An exotic atom with one τ⁻ and three π⁻ around a charge 5

One τ⁻ and three π⁻, with masses rounded to 13 and 1, move in the continuum around a fixed point charge, with Coulomb forces alone: H = Σ (pᵢ²/(2mᵢ) − 5/rᵢ) + Σ 1/rᵢⱼ. The π⁻ are bosons. Bound the lowest energy E.

Final and intermediate bounds are rounded outwards (lower ones down, upper ones up). Gaps come from the printed bounds.

1. No repulsion. The 1s orbitals have exponents 65 and 5 and energies −325/2 and −25/2, so E ≥ −325/2 − 3·(25/2) = −200.

2. Pair projections. By Cauchy–Schwarz, 1/rᵢⱼ is at least 1/⟨rᵢⱼ⟩ times the projector on both being in 1s. For 1s exponents a and b, ⟨r⟩ = 3/(2a) + 3/(2b) − (3a² + 7ab + 3b²)/(2(a + b)³). With lengths in units of 1/5:
τ⁻π⁻: ⟨r⟩ = 3/26 + 3/2 − (3·13² + 7·13 + 3·1²)/(2·14³) ≤ 1.506, and 5/1.506 ≥ 3.320
π⁻π⁻: ⟨r⟩ = 35/16 ≤ 2.188, and 5/2.188 ≥ 2.285
Leaving 1s costs at least 121.87 for τ⁻ and 9.37 for π⁻. The projectors commute, so it's enough to list the extra energy by how many of each species stay in 1s:
(1, 3): 3·3.320 + 3·2.285 = 16.815
(1, 2): 9.37 + 2·3.320 + 2.285 = 18.295
(0, 3): 121.87 + 3·2.285 = 128.725
In all other cases the excitations alone cost more than the first row. The least is at (1, 3), so E ≥ −200 + 16.815 ≥ −183.19.

3. A trial state. The orbital e^(−ar) has ⟨p²⟩ = a² and ⟨1/r⟩ = a, and repels e^(−br) by ab(a² + 3ab + b²)/(a + b)³. Use e^(−65r) for τ⁻ and e^(−3.4r) for π⁻.
τ⁻: 65²/26 − 5·65 = −162.5
π⁻: 3.4²/2 − 5·3.4 = −11.22
τ⁻π⁻: ⟨1/r⟩ = 65·3.4·(65² + 3·65·3.4 + 3.4²)/68.4³ ≤ 3.384
π⁻π⁻: ⟨1/r⟩ = 5·3.4/8 = 2.125
E ≤ −162.5 − 3·11.22 + 3·3.384 + 3·2.125 ≤ −179.63.

Result: −183.19 ≤ E ≤ −179.63. The gap is 17.5% of the trial energy's rise above step 1, 20.37. The trial orbitals correspond to charges of about 5.00 for τ⁻ and 3.40 for π⁻.

Second case. One τ⁻ and three π⁻, with masses rounded to 13 and 1, move in the continuum around a fixed point charge, with Coulomb forces alone: H = Σ (pᵢ²/(2mᵢ) − 8/rᵢ) + Σ 1/rᵢⱼ.

1. No repulsion. The 1s orbitals have exponents 104 and 8 and energies −416 and −32, so E ≥ −416 − 3·32 = −512.

2. Pair projections. With lengths in units of 1/8:
τ⁻π⁻: ⟨r⟩ = 3/26 + 3/2 − (3·13² + 7·13 + 3·1²)/(2·14³) ≤ 1.506, and 8/1.506 ≥ 5.312
π⁻π⁻: ⟨r⟩ = 35/16 ≤ 2.188, and 8/2.188 ≥ 3.656
Leaving 1s costs at least 312 for τ⁻ and 24 for π⁻.
(1, 3): 3·5.312 + 3·3.656 = 26.904
(1, 2): 24 + 2·5.312 + 3.656 = 38.28
(0, 3): 312 + 3·3.656 = 322.968
In all other cases the excitations alone cost more than the first row. The least is at (1, 3), so E ≥ −512 + 26.904 ≥ −485.10.

3. A trial state. Use e^(−104r) for τ⁻ and e^(−6.4r) for π⁻.
τ⁻: 104²/26 − 8·104 = −416
π⁻: 6.4²/2 − 8·6.4 = −30.72
τ⁻π⁻: ⟨1/r⟩ = 104·6.4·(104² + 3·104·6.4 + 6.4²)/110.4³ ≤ 6.359
π⁻π⁻: ⟨1/r⟩ = 5·6.4/8 = 4
E ≤ −416 − 3·30.72 + 3·6.359 + 3·4 ≤ −477.08.

Result: −485.10 ≤ E ≤ −477.08. The gap is 23.0% of the trial energy's rise above step 1, 34.92. The trial orbitals correspond to charges of about 8.00 for τ⁻ and 6.40 for π⁻.

Third case. Two τ⁻ and two π⁻, with masses rounded to 13 and 1, move in the continuum around a fixed point charge, with Coulomb forces alone: H = Σ (pᵢ²/(2mᵢ) − 10/rᵢ) + Σ 1/rᵢⱼ. The τ⁻ are spin-½ fermions.

1. No repulsion. The 1s orbitals have exponents 130 and 10 and energies −650 and −50, so E ≥ −2·650 − 2·50 = −1400.

2. Pair projections. With lengths in units of 1/10:
τ⁻τ⁻: ⟨r⟩ = 35/(16·13) ≤ 0.1683, and 10/0.1683 ≥ 59.41
τ⁻π⁻: ⟨r⟩ = 3/26 + 3/2 − (3·13² + 7·13 + 3·1²)/(2·14³) ≤ 1.506, and 10/1.506 ≥ 6.64
π⁻π⁻: ⟨r⟩ = 35/16 ≤ 2.188, and 10/2.188 ≥ 4.57
Leaving 1s costs at least 487.5 for τ⁻ and 37.5 for π⁻.
(2, 2): 59.41 + 4·6.64 + 4.57 = 90.54
(2, 1): 37.5 + 59.41 + 2·6.64 = 110.19
(2, 0): 2·37.5 + 59.41 = 134.41
(1, 2): 487.5 + 2·6.64 + 4.57 = 505.35
In all other cases the excitations alone cost more than the first row. The least is at (2, 2), so E ≥ −1400 + 90.54 ≥ −1309.5.

3. A trial state. Use e^(−126r) for τ⁻ and e^(−8r) for π⁻, with opposite spins for the two τ⁻.
τ⁻: 126²/26 − 10·126 ≤ −649.3
π⁻: 8²/2 − 10·8 = −48
τ⁻τ⁻: ⟨1/r⟩ = 5·126/8 = 78.75
τ⁻π⁻: ⟨1/r⟩ = 126·8·(126² + 3·126·8 + 8²)/134³ ≤ 7.95
π⁻π⁻: ⟨1/r⟩ = 5·8/8 = 5
E ≤ −2·649.3 − 2·48 + 78.75 + 4·7.95 + 5 ≤ −1279.0.

Result: −1309.5 ≤ E ≤ −1279.0. The gap is 25.2% of the trial energy's rise above step 1, 121. The trial orbitals correspond to charges of about 9.69 for τ⁻ and 8.00 for π⁻.

Fourth case. Two τ⁻ and two π⁻, with masses rounded to 13 and 1, move in the continuum around a fixed point charge, with Coulomb forces alone: H = Σ (pᵢ²/(2mᵢ) − 12/rᵢ) + Σ 1/rᵢⱼ. The τ⁻ are spin-½ fermions.

1. No repulsion. The 1s orbitals have exponents 156 and 12 and energies −936 and −72, so E ≥ −2·936 − 2·72 = −2016.

2. Pair projections. With lengths in units of 1/12:
τ⁻τ⁻: ⟨r⟩ = 35/(16·13) ≤ 0.1683, and 12/0.1683 ≥ 71.30
τ⁻π⁻: ⟨r⟩ = 3/26 + 3/2 − (3·13² + 7·13 + 3·1²)/(2·14³) ≤ 1.506, and 12/1.506 ≥ 7.96
π⁻π⁻: ⟨r⟩ = 35/16 ≤ 2.188, and 12/2.188 ≥ 5.48
Leaving 1s costs at least 702 for τ⁻ and 54 for π⁻.
(2, 2): 71.30 + 4·7.96 + 5.48 = 108.62
(2, 1): 54 + 71.30 + 2·7.96 = 141.22
(2, 0): 2·54 + 71.30 = 179.3
(1, 2): 702 + 2·7.96 + 5.48 = 723.4
In all other cases the excitations alone cost more than the first row. The least is at (2, 2), so E ≥ −2016 + 108.62 ≥ −1907.4.

3. A trial state. Use e^(−152r) for τ⁻ and e^(−10r) for π⁻, with opposite spins for the two τ⁻.
τ⁻: 152²/26 − 12·152 ≤ −935.3
π⁻: 10²/2 − 12·10 = −70
τ⁻τ⁻: ⟨1/r⟩ = 5·152/8 = 95
τ⁻π⁻: ⟨1/r⟩ = 152·10·(152² + 3·152·10 + 10²)/162³ ≤ 9.93
π⁻π⁻: ⟨1/r⟩ = 5·10/8 = 6.25
E ≤ −2·935.3 − 2·70 + 95 + 4·9.93 + 6.25 ≤ −1869.6.

Result: −1907.4 ≤ E ≤ −1869.6. The gap is 25.8% of the trial energy's rise above step 1, 146.4. The trial orbitals correspond to charges of about 11.7 for τ⁻ and 10.0 for π⁻.